Sharing the kinetic energy among the terms of the potential 0.25r³ + r⁶

In the continuum in three dimensions, H = −∇² + V(r) (ħ = 1, mass ½), with V(r) = 0.25r³ + r⁶. Bound the lowest level E for ℓ = 0, ℓ = 4 and ℓ = 6 by splitting H into two one-term problems. Errors, in brackets, are relative to the kinetic energy.

Bounds are rounded outwards (lower ones down, upper ones up), and the scaled levels ε are rounded down. Errors come from the printed numbers.

Give each term a share x of T = −∇². The lowest level of a sum is at least the sum of the lowest levels, which by scaling are 0.25^(2/5) x^(3/5) ε for 0.25r³ and x^(3/4) ε for r⁶. Each ε is the level for coefficients of unit size. It depends on λ, where the centrifugal term is (λ² − ¼)/r². Validated node counts bound ε from below. The best shares make ⟨T⟩ equal in the pieces' own ground states. Next, λ²/r² can have its own shares y, so that a piece's kinetic part is proportional to x(−d²/dr² − 1/(4r²)) + yλ²/r², and its own λ is λ√(y/x). The best y make the pieces agree on ⟨1/r²⟩ too. Moments are uncertified, as is a piece's slack, which is its energy in the true state minus its lowest level. Errors are measured from the middle of the true level's interval.

For ℓ = 0, λ = 0.5, and the true level has 4.51541 < E < 4.51542, ⟨T⟩ ≈ 3.32 and ⟨1/r²⟩ ≈ 3.81. With ε = 3.45056 and 4.33859, equal shares give 1.308 + 2.580, or E ≥ 3.88 (19%), and ⟨T⟩ ≈ 1.57 and 3.87. Shares 0.0768 and 0.9232 give 0.42490 + 4.08621, or E ≥ 4.5111 (0.13%), with ⟨T⟩ ≈ 3.32 and 3.32, and ⟨1/r²⟩ ≈ 4.18 and 3.77. With both kinds of share:
term | x | y | own λ | ε | level | ⟨1/r²⟩ | share of slack
0.25r³ | 0.071 | 0.0927 | 0.57132 | 3.63733 | 0.42728 | 3.81 | 94%
r⁶ | 0.929 | 0.9073 | 0.49413 | 4.31689 | 4.08491 | 3.81 | 6%
This sums to E ≥ 4.5121 (0.10%), so y removes 23% of the error. The radial function exp(−½(r/b)²) has ⟨H⟩ ≈ 1.5/b² + 0.56419b³ + 13.125b⁶. At b = 0.659 that is 3.4540 + 0.1615 + 1.0750, so E ≤ 4.70 (5.6%). The radial function exp(−½(r/b)^2.7) has ⟨H⟩ ≈ 2.34537/b² + 0.294458b³ + 2.93375b⁶. At b = 0.839 that is 3.3319 + 0.1739 + 1.0233, so E ≤ 4.530 (0.44%).

For ℓ = 4, λ = 4.5, and the true level has 25.58685 < E < 25.58686, ⟨T⟩ ≈ 19.0 and ⟨1/r²⟩ ≈ 0.722. With ε = 15.5358 and 25.0415, equal shares give 5.89 + 14.89, or E ≥ 20.7 (26%), and ⟨T⟩ ≈ 7.06 and 22.3. Shares 0.0422 and 0.9578 give 1.33566 + 24.24468, or E ≥ 25.5803 (0.035%), with ⟨T⟩ ≈ 19.0 and 19.0, and ⟨1/r²⟩ ≈ 0.752 and 0.721. With both kinds of share:
term | x | y | own λ | ε | level | ⟨1/r²⟩
0.25r³ | 0.031 | 0.0459 | 5.4757 | 18.8327 | 1.34557 | 0.722
r⁶ | 0.969 | 0.9541 | 4.4653 | 24.819 | 24.23969 | 0.722
This sums to E ≥ 25.5852 (0.0087%), so y removes 75% of the error. The radial function r⁴ exp(−½(r/b)^2.8) has ⟨H⟩ ≈ 11.8933/b² + 1.09307b³ + 24.7061b⁶. At b = 0.791 that is 19.0086 + 0.5410 + 6.0515, so E ≤ 25.602 (0.080%).

For ℓ = 6, λ = 6.5, and the true level has 39.59822 < E < 39.59823, ⟨T⟩ ≈ 29.4 and ⟨1/r²⟩ ≈ 0.576. With ε = 22.4001 and 38.8958, equal shares give 8.49 + 23.13, or E ≥ 31.6 (27%), and ⟨T⟩ ≈ 10.2 and 34.7. Shares 0.0352 and 0.9648 give 1.72724 + 37.86437, or E ≥ 39.5916 (0.023%), with ⟨T⟩ ≈ 29.4 and 29.4, and ⟨1/r²⟩ ≈ 0.595 and 0.575. With both kinds of share:
term | x | y | own λ | ε | level | ⟨1/r²⟩
0.25r³ | 0.025 | 0.0376 | 7.9714 | 27.6922 | 1.73899 | 0.576
r⁶ | 0.975 | 0.9624 | 6.4579 | 38.5838 | 37.85807 | 0.576
This sums to E ≥ 39.5970 (0.0042%), so y removes 82% of the error. The radial function r⁶ exp(−½(r/b)^2.8) has ⟨H⟩ ≈ 17.52466/b² + 1.52031b³ + 44.9097b⁶. At b = 0.771 that is 29.4809 + 0.6968 + 9.4334, so E ≤ 39.612 (0.047%).